Exactly solvable pieces for the SU(6) Heisenberg model on the J₁–J₂ kagome lattice, J = (1, 1)

SU(6) spins, each with six colours, sit on the infinite J₁–J₂ kagome lattice. Its 2D cell has three sites (A1 to A3), and A2(1,−1) is A2 shifted by (1,−1) cells. Each cell's twelve bonds form two symmetry classes:
class 1, J₁ = 1: A1–A2, A1–A2(1,−1), A1–A3, A1–A3(0,−1), A2–A3, A2–A3(−1,0) (first neighbours, making a connected net)
class 2, J₂ = 1: A1–A2(1,0), A1–A2(0,−1), A1–A3(−1,0), A1–A3(1,−1), A2–A3(0,−1), A2–A3(−1,1) (second neighbours, making separate nets)
H = Σ J Pᵢⱼ counts each bond once, and Pᵢⱼ swaps two sites' colours. Bound the ground-state energy per site, e.

Decimal bounds are rounded outwards (lower ones down, upper ones up). Gaps and percentages come from the printed numbers.

Let pₖ be the mean of ⟨P⟩ over class k. The classes have 2 and 2 bonds per site, so e = 2p₁ + 2p₂. An operator inequality on a small piece, averaged over its symmetry copies, constrains p₁ and p₂ in any state. Minimizing e under such constraints gives a lower bound. A piece's sites are numbered as listed. The sum C of all swaps within a set equals Σ (column − row) over the boxes of its Young diagram, which has at most six rows, and subsets' diagrams combine by the Littlewood–Richardson rule. Diagrams are given by row lengths, in the order of the C terms.

Single bonds allow −1 ≤ p₁, p₂ ≤ 1, so e ≥ −4, with the optimum p = (−1, −1).

Stars.
(a) On the eight-arm star {A1, A2, A3, A2(1,0), A2(0,−1), A3(−1,0), A3(0,−1), A2(1,−1), A3(1,−1)}, P₁₂+P₁₃+P₁₄+P₁₅+P₁₆+P₁₇+P₁₈+P₁₉ = C(1…9) − C(2…9) has minimum −5, at [2³,1³] [2³,1,1] (C = −15, −10), [3,2,1⁴] [3,2,1³] (C = −12, −7) and [4,1⁵] [4,1⁴] (C = −9, −4), and next −4. Its bonds 1–2, 1–3, 1–7, 1–8 (class 1) and 1–4, 1–5, 1–6, 1–9 (class 2) give 4p₁ + 4p₂ ≥ −5, which the last optimum's −8 violates.
By (a), e = (1/2)(4p₁ + 4p₂) ≥ −5/2, now at p = (−1/4, −1).

Simplices gain nothing, as p = (−1/4, −1) still satisfies all 3 inequalities kept for these pieces, which aren't listed here.

Complete multipartite pieces gain nothing, as p = (−1/4, −1) still satisfies all 3 inequalities kept for these pieces, which aren't listed here.

Pieces with weighted inner bonds gain nothing, as p = (−1/4, −1) still satisfies all 48 inequalities kept for these pieces, which aren't listed here.

Trial states give upper bounds.
A group of n sites, antisymmetrized in n colours, has P = −1 inside. Between groups of n and m sites with s colours in common, ⟨P⟩ = s/(nm).
Colour {A1, A2, A2(0,−1), A3(−1,0), A3(0,−1)} with 1,2,3,4,5 and {A1(0,1)} with 6, and repeat by (1,0) and (1,−2). Then p₁ = (4 × (−1) + 4 × 0 + 4 × 1/5)/12 = −4/15 and p₂ = (4 × (−1) + 4 × 0 + 4 × 1/5)/12 = −4/15, so e ≤ −16/15 < −1.0666.
Colour {A1, A2, A1(−1,0), A2(0,−1), A3(−1,0), A3(0,−1)} with 1,2,3,4,5,6 and {A3, A1(1,0), A1(1,−1), A2(1,−1), A3(1,−1), A2(2,−1)} with 1,2,3,4,5,6, and repeat by (2,−2) and (1,1). Then p₁ = (12 × (−1) + 12 × 1/6)/24 = −5/12 and p₂ = (10 × (−1) + 14 × 1/6)/24 = −23/72, so e ≤ −53/36 < −1.4722.
Random colours have e = 2/3, and the second state gains 77/36 on that.

Each row keeps the pieces above it, except in the last column. Gaps run from the exact fractions above to the −53/36 of the second state, relative to that gain.
pieces added | inequalities kept for these pieces (the strongest for each left side) | e ≥ | gap | e ≥ from these and single bonds
single bonds | 4 | −4.0000 | 118% | −4.0000
stars | 7 | −2.5000 | 48% | −2.5000
simplices | 3 | −2.5000 | 48% | −4.0000
complete multipartite pieces | 3 | −2.5000 | 48% | −4.0000
pieces with weighted inner bonds | 48 | −2.5000 | 48% | −4.0000
Of the inequalities kept in all rows together, 60 aren't printed above, as no bound in the table needs them.

So −2.5000 ≤ e ≤ −1.4722. With e ≤ −53/36, the inequalities above force p₁ ≤ 0.264; p₂ ≤ 0.264.

Varying J₂ alone also uses:
  4p₁ − p₂ ≥ −3, from weights 2 (1–2, 1–3) and −1 (2–3) on the triangle {A1, A2, A3(0,−1)}
The bound is then a broken line:
J₂ | optimal p | e ≥
0 to 1 | (−17/20, −2/5) | −17/10 − (4/5)J₂
1 to 2 | (−1/4, −1) | −1/2 − 2J₂